Magnetization steps of spins 1/2 on a ring of 15 with second-neighbour bonds

All 15 sites have spin s = 1/2. H = Σ J Sᵢ·Sⱼ over 30 bonds:
J = 2 on 1–3, 1–14, 2–4, 2–15, 3–5, 4–6, 5–7, 6–8, 7–9, 8–10, 9–11, 10–12, 11–13, 12–14, 13–15
J = 1 on 1–2, 1–15, 2–3, 3–4, 4–5, 5–6, 6–7, 7–8, 8–9, 9–10, 10–11, 11–12, 12–13, 13–14, 14–15
Bound the lowest energy E(S) of each total spin. With M the total Sᶻ, which M are provably the ground state's in H − hM?

Bounds on E(S) are rounded outwards (lower ones down, upper ones up), and the largest ε is rounded up. Gaps, steps and percentages come from the printed numbers.

The polarized state has E(15/2) = 15×0.25 + 15×0.5 = 11.25. A magnon Σ uᵢS⁻ᵢ lowers this by ε if εuᵢ = Σⱼ J sⱼ(uᵢ − uⱼ). Here Σⱼ J sⱼ is 3 on every site, which leads to ε(ε − 9/2)²(ε² − (15/2)ε + 55/4)²(ε⁴ − (21/2)ε³ + (73/2)ε² − (99/2)ε + 331/16)² = 0. The largest ε is the top root of ε⁴ − (21/2)ε³ + (73/2)ε² − (99/2)ε + 331/16, just under 5.0609 (2-fold). Magnons are bosons whose hard cores and SᶻSᶻ repulsion (J > 0) only raise the energy, so E(15/2 − k) ≥ 11.25 − 5.0609k, and ε is the saturation field.

For S = 5/2, split H − 3M into solvable pieces and their symmetry images, whose minima add up to a lower bound. S(A) sums the spins on the sites A, and a ⊗ b → c gives the sizes of two spins and of their sum. M′ is a piece's own M:
  1.5 S₁·S₃ − 1.5M′ is least at 1/2 ⊗ 1/2 → 0: 1.5×(−0.75) − 1.5×0 = −1.125 [15 images]
  0.25 S(1,2,3)² is least at spin 1/2: 0.25×0.75 = 0.1875 [15 images]
Bonds in several pieces get their full J: 2×0.5 = 1 on 1–2; 1.5 + 0.5 = 2 on 1–3 (and bonds equivalent by symmetry). The pieces' fields total 2×1.5 = 3 on every site. Subtract the squares' s(s+1) terms, 8.4375. The sum is −15×1.125 + 15×0.1875 − 8.4375 = −22.5, so at M = S, E(S) ≥ −22.5 + 3S.

A moment bound minimizes ⟨H⟩ requiring only ⟨O†O⟩ ≥ 0 for spin polynomials O of a given degree (at degree 3, scalars and vectors on connected sites), and that S² acts as S(S+1) in the moments used. From degree 2 it also uses two facts about a sector's lowest state: ⟨[H, Sᵢ·Sⱼ×Sₖ]⟩ = 0, and ⟨[O, [H, O]]⟩ ≥ 0 for O = Σ c Sᵢ·Sⱼ. At S = 5/2 the sizes are 7 (<0.1 s), 175 (0.2 s) and 711 (0.8 s) moments. Certified bounds on E(S), with the pieces retuned for each S:
S | multiplets | magnons ≥ | pieces ≥ | degree 1 ≥ | degree 2 ≥ | degree 3 ≥ | trial ≤
13/2 | 14 | 6.189 | 6.000 | −6.737 | 6.066 | 6.189 | 6.190
11/2 | 90 | 1.128 | 0.750 | −11.123 | 0.929 | 1.285 | 1.433
9/2 | 350 | −3.933 | −4.500 | −14.834 | −3.639 | −3.223 | −2.953
7/2 | 910 | −8.994 | −9.750 | −17.871 | −7.576 | −7.143 | −6.732
5/2 | 1638 | −14.055 | −15.000 | −20.233 | −10.670 | −10.336 | −9.947
3/2 | 2002 | −19.116 | −16.875 | −21.920 | −12.696 | −12.470 | −12.104
1/2 | 1430 | −24.177 | −16.875 | −22.932 | −13.700 | −13.538 | −13.429

Relative to the spectrum's width, about 11.25 + 13.429 = 24.679, the worst gaps to the trial energies are 44% for magnons (at S = 1/2), 20% for pieces (at S = 5/2), 52% for degree 1 (at S = 13/2), 3.4% for degree 2 (at S = 7/2) and 1.7% for degree 3 (at S = 7/2).

M = S is lowest wherever its trial energy − hS is below the lower bound − hS′ of every other spin S′. That proves these steps below saturation:
  M = 1/2 between h = 0 and −12.47 + 13.429 = 0.959
  M = 3/2 between h = −12.104 + 13.538 = 1.434 and −10.336 + 12.104 = 1.768
  M = 5/2 between h = −9.947 + 12.47 = 2.523 and −7.143 + 9.947 = 2.804
  M = 9/2 between h = −2.953 + 7.143 = 4.19 and 1.285 + 2.953 = 4.238
  M = 11/2 between h = 1.433 + 3.223 = 4.656 and 6.189 − 1.433 = 4.756
  M = 13/2 between h = 6.19 − 1.285 = 4.905 and 11.25 − 6.19 = 5.06
The widest of these, at 1/15 of the full M, spans 19% of the saturation field. The table leaves M = 7/2 undecided.